Moments of a positive wave function for a quadratic-plus-sextic potential in three dimensions

(a) A particle in three dimensions has H = −∇² + V with V = r⁶/4 − 6r² (ħ²/2m = 1). E₀ is its lowest energy with angular momentum ℓ = 2. Enclose E₀ by the method of Handy and Bessis, with no trial state.
(b) As in (a), with V = r⁶ − 6r².
(c) As in (a), with V = 4r⁶ − 6r².

Bounds are rounded outwards (lower ones down, upper ones up). Gaps and percentages come from the rounded numbers as printed.

(a) Writing ψ = r²Yf(r), with Y a spherical harmonic, makes f a radial function in 7 dimensions, with ∇²f = f″ + 6f′/r and weight r⁶.

The lowest eigenfunction f is positive, so μₙ = (r²ⁿ e^(−r⁴/8), f) are moments of a positive measure; set μ₀ = 1. Moving H onto the test function gives Eμₙ = (H(r²ⁿ e^(−r⁴/8)), f), which fixes each next moment.

Eμ₀ = −3μ₁/2 gives μ₁ = −2E/3. Now μ₁ ≥ 0, that is E ≤ 0.

Eμ₁ = μ₂/2 − 14μ₀ gives μ₂ = (84 − 4E²)/3. By Cauchy–Schwarz, μ₀μ₂ − μ₁² ≥ 0, that is 63 − 4E² ≥ 0. Its real zeros are near −3.96863 and 3.97. It is negative for E ≤ −3.969, so E₀ > −3.969.

Eμ₂ = 5μ₃/2 − 36μ₁ gives μ₃ = (24E − 8E³)/15. By Cauchy–Schwarz, μ₁μ₃ − μ₂² ≥ 0, that is −4E⁴ + 207E² − 2205 ≥ 0. Its real zeros are near −6.06, −3.87298, 3.87 and 6.06. It is negative on [−3.872, 0], so E₀ < −3.872.

Eμ₃ = 9μ₄/2 − 66μ₂ gives μ₄ = (−16E⁴ − 2592E² + 55440)/135. By Cauchy–Schwarz, μ₂μ₄ − μ₃² ≥ 0, that is −4E⁶ + 759E⁴ − 34416E² + 363825 ≥ 0. Its real zeros are near −11.3, −6.80, −3.91708, 3.92, 6.80 and 11.3. It is negative on [−3.969, −3.918], so E₀ > −3.918.

So −3.918 ≤ E₀ ≤ −3.872, a gap of 0.62% of the height above the bottom of the well (7.41). Numerically (uncertified) E₀ ≈ −3.9004. On the same scale the lower bounds −3.969 and −3.918 miss it by 0.93% and 0.24%, and the upper bounds 0.000 and −3.872 by 53% and 0.38%.

(b) The lowest eigenfunction f is positive, so μₙ = (r²ⁿ e^(−r⁴/4), f) are moments of a positive measure; set μ₀ = 1. Moving H onto the test function gives Eμₙ = (H(r²ⁿ e^(−r⁴/4)), f), which fixes each next moment.

Eμ₀ = 3μ₁ gives μ₁ = E/3. Now μ₁ ≥ 0, that is E ≥ 0.

Eμ₁ = 7μ₂ − 14μ₀ gives μ₂ = (E² + 42)/21. By Cauchy–Schwarz, μ₀μ₂ − μ₁² ≥ 0, that is 63 − 2E² ≥ 0. Its real zeros are near −5.61 and 5.6125. It is negative for E ≥ 5.62, so E₀ < 5.62.

Eμ₂ = 11μ₃ − 36μ₁ gives μ₃ = (E³ + 294E)/231. By Cauchy–Schwarz, μ₁μ₃ − μ₂² ≥ 0, that is −2E⁴ + 567E² − 9702 ≥ 0. Its real zeros are near −16.3, −4.28, 4.2768 and 16.3. It is negative on [0, 4.27], so E₀ > 4.27.

So 4.27 ≤ E₀ ≤ 5.62, a gap of 13% of the height above the bottom of the well (10.6). Numerically (uncertified) E₀ ≈ 4.954. On the same scale the lower bounds 0.00 and 4.27 miss it by 47% and 6.5%, and the upper by 6.3%.

(c) The lowest eigenfunction f is positive, so μₙ = (r²ⁿ e^(−r⁴/2), f) are moments of a positive measure; set μ₀ = 1. Moving H onto the test function gives Eμₙ = (H(r²ⁿ e^(−r⁴/2)), f), which fixes each next moment.

Eμ₀ = 12μ₁ gives μ₁ = E/12. Now μ₁ ≥ 0, that is E ≥ 0.

Eμ₁ = 20μ₂ − 14μ₀ gives μ₂ = (E² + 168)/240. By Cauchy–Schwarz, μ₀μ₂ − μ₁² ≥ 0, that is 252 − E² ≥ 0. Its real zeros are near −15.9 and 15.875. It is negative for E ≥ 15.9, so E₀ < 15.9.

Eμ₂ = 28μ₃ − 36μ₁ gives μ₃ = (E³ + 888E)/6720. By Cauchy–Schwarz, μ₁μ₃ − μ₂² ≥ 0, that is −E⁴ + 1044E² − 98784 ≥ 0. Its real zeros are near −30.6, −10.3, 10.258 and 30.6. It is negative on [0, 10.2], so E₀ > 10.2.

So 10.2 ≤ E₀ ≤ 15.9, a gap of 35% of the height above the bottom of the well (16.1). Numerically (uncertified) E₀ ≈ 13.28. On the same scale the lower bounds 0.0 and 10.2 miss it by 82% and 19%, and the upper by 16%.